Bounds from concavity in the ionic Hubbard model on a chain with triangles, pentagons and four sites per cell at n = 1/2

Spin-½ electrons move on an infinite one-dimensional lattice with sites A, B, C and D in each cell. Each cell's bonds, with the far end's cell offset in brackets, are of four types:
  α: A–B, A–C(1)
  β: B–C
  γ: B–D, C–D
  δ: D–D(1)
Coordination numbers are 2 for A, 3 for B and C, and 4 for D.

  H = −Σ_bonds t T_ij + Σ_sites [U d_i + ε n_i],

with T_ij = Σ_σ (c†_iσ c_jσ + h.c.), n_i = n_i↑ + n_i↓ and d_i = n_i↑ n_i↓. Here t = 1 and U = 2; ε = 1 on A; ε = −1 on B, C and D. There are n = 1/2 electrons per site, or 2 per cell, and e is the ground-state energy per site. Let x = 1 be the size of ε. What do energy bounds at other values of x prove about w = ⟨∂H/∂x⟩ per site, in any ground state at x = 1?

Bounds on e and w are rounded outwards (lower ones down, upper ones up). Gaps come from the printed numbers.

Here w = 0.25⟨n_i on A⟩ − 0.5⟨n_i on B and C⟩ − 0.25⟨n_i on D⟩, averaged over equivalent terms. The ground state at x = 1 is a trial state at any other x, so e(x) ≤ e(1) + (x − 1)w. A lower bound at a larger x therefore limits w from below, and one at a smaller x from above.

Lower bounds come from Anderson's argument. In a symmetry-averaged state equivalent terms have equal means, so one cell of H − μ Σ n_i has the same mean as any cluster operator h with the same total coefficient for each type of term. That mean is at least the lowest level of h over all particle numbers, or the sum of these if several clusters share h. The equivalent sites are B ~ C. The coefficients are optimized on the sites A0 B0 C0 D0 (I) and B0 C0 D0 D1 (II), and then on A0 B0 C0 D0 B1 C1 D1, there with T_ij and S_i·S_j allowed on further pairs (S_i the spin at i), in 0.8 s a point. Sites are named by position, so B1 is site B of cell 1. Upper bounds are from matrix-product states of bond dimension up to 56. The gap between the two is given relative to the energy that the upper bound gains over uncorrelated sites, filled at random so as to minimize just the on-site terms.

At x = 1, with sites numbered from 1 as listed, the coefficients on four sites, at μ = −1.96, round to
  h on I = −2 T_12 − 0.59 T_23 − 0.16 T_24 + 0.07 T_34 + 2 d_1 + 1.29 d_2 + 0.41 d_3 − 0.12 d_4 + 2.96 n_1 + 1.63 n_2 + 0.37 n_3 + 0.09 n_4.
  h on II = −0.41 T_12 − 1.91(T_13 + T_23)/2 − T_34 + 2.3(d_1 + d_2)/2 + 1.92 d_3 + 0.2 d_4 − 0.08(n_1 + n_2)/2 + 0.81 n_3 + 0.06 n_4.
With 0, 1, 2, … electrons the lowest levels are about 0.00, −0.230, −0.231, −0.218, −0.15, 0.92, 2.25, 7.48, 13.68 on I; 0.00, −1.52, −2.744, −2.746, −2.62, −1.75, −0.34, 2.36, 6.00 on II. The proved minima give e ≥ [−0.2309 − 2.7457 − 1.96 × 2]/4 ≥ −1.725. A separate certificate, not shown, has less rounded coefficients, and its own minima over all particle numbers give −1.724.

At x = 2, the coefficients on four sites, at μ = −2.58, round to
  h on I = −2 T_12 + 2 d_1 − 0.06 d_2 + 4.58 n_1 + 0.87 n_2.
  h on II = −T_12 − 2(T_13 + T_23)/2 − T_34 + 4.06(d_1 + d_2)/2 + 2.1 d_3 − 0.1 d_4 + 0.29(n_1 + n_2)/2 + 0.41 n_3 + 0.17 n_4.
The levels are about 0.000, −0.003, −0.007, −0.007, −0.007, −0.007, −0.007, 5.63, 12.84 on I; 0.00, −1.93, −3.404, −3.406, −3.412, −1.50, 1.01, 4.19, 7.80 on II. The proved minima give e ≥ [−0.0074 − 3.4117 − 2.58 × 2]/4 ≥ −2.145. A separate certificate with less rounded coefficients gives −2.142.

The table's other lower bounds, including all those on 7 sites, come from separate certificates that are not shown. Unless stated otherwise, what follows uses the better lower bound in each row.
x | lower bound, 4 sites | lower bound, 7 sites | upper bound | uncorrelated sites | gap
0 | −1.398 | −1.125 | – | – | –
0.25 | −1.466 | −1.219 | – | – | –
0.5 | −1.545 | −1.325 | −1.280 | −0.250 | 4.4%
0.75 | −1.631 | −1.438 | – | – | –
1 | −1.724 | −1.554 | −1.505 | −0.500 | 4.9%
1.5 | −1.926 | −1.792 | – | – | –
2 | −2.142 | −2.034 | −1.980 | −1.000 | 5.5%
3 | −2.601 | −2.525 | – | – | –
4 | −3.077 | −3.020 | – | – | –

The chords from x = 1 are:
  to 0: w ≤ (−1.505 + 1.125) ≤ −0.380
  to 0.25: w ≤ (−1.505 + 1.219)/0.75 ≤ −0.381
  to 0.5: w ≤ (−1.505 + 1.325)/0.5 ≤ −0.360
  to 0.75: w ≤ (−1.505 + 1.438)/0.25 ≤ −0.268
  to 1.5: w ≥ (−1.792 + 1.505)/0.5 ≥ −0.574
  to 2: w ≥ (−2.034 + 1.505) ≥ −0.529
  to 3: w ≥ (−2.525 + 1.505)/2 ≥ −0.510
  to 4: w ≥ (−3.020 + 1.505)/3 ≥ −0.505
So −0.505 ≤ w ≤ −0.381, from x = 4 and 0.25. The trial state has −0.462 (uncertified). With four sites the range is −0.524 to −0.107. The short chord to 1.5 is not the best, and over so small a step the gap 0.049 amounts to 0.098 in w.

At x = 0.5 the best chords go to 4 and 0: w ≥ (−3.020 + 1.280)/3.5 ≥ −0.498 and w ≤ (−1.280 + 1.125)/0.5 ≤ −0.310, against −0.433 in the trial state.
At x = 2 the best chords go to 4 and 0.5: w ≥ (−3.020 + 1.980)/2 ≥ −0.520 and w ≤ (−1.980 + 1.325)/1.5 ≤ −0.436, against −0.484 in the trial state.
These two ranges overlap, so they do not prove that w changes at all. Concavity also fills in the table: e(1.25) is at least the average of −1.554 and −1.792, so at least −1.673, and at most −1.505 + 0.25 × (−0.381) ≤ −1.600.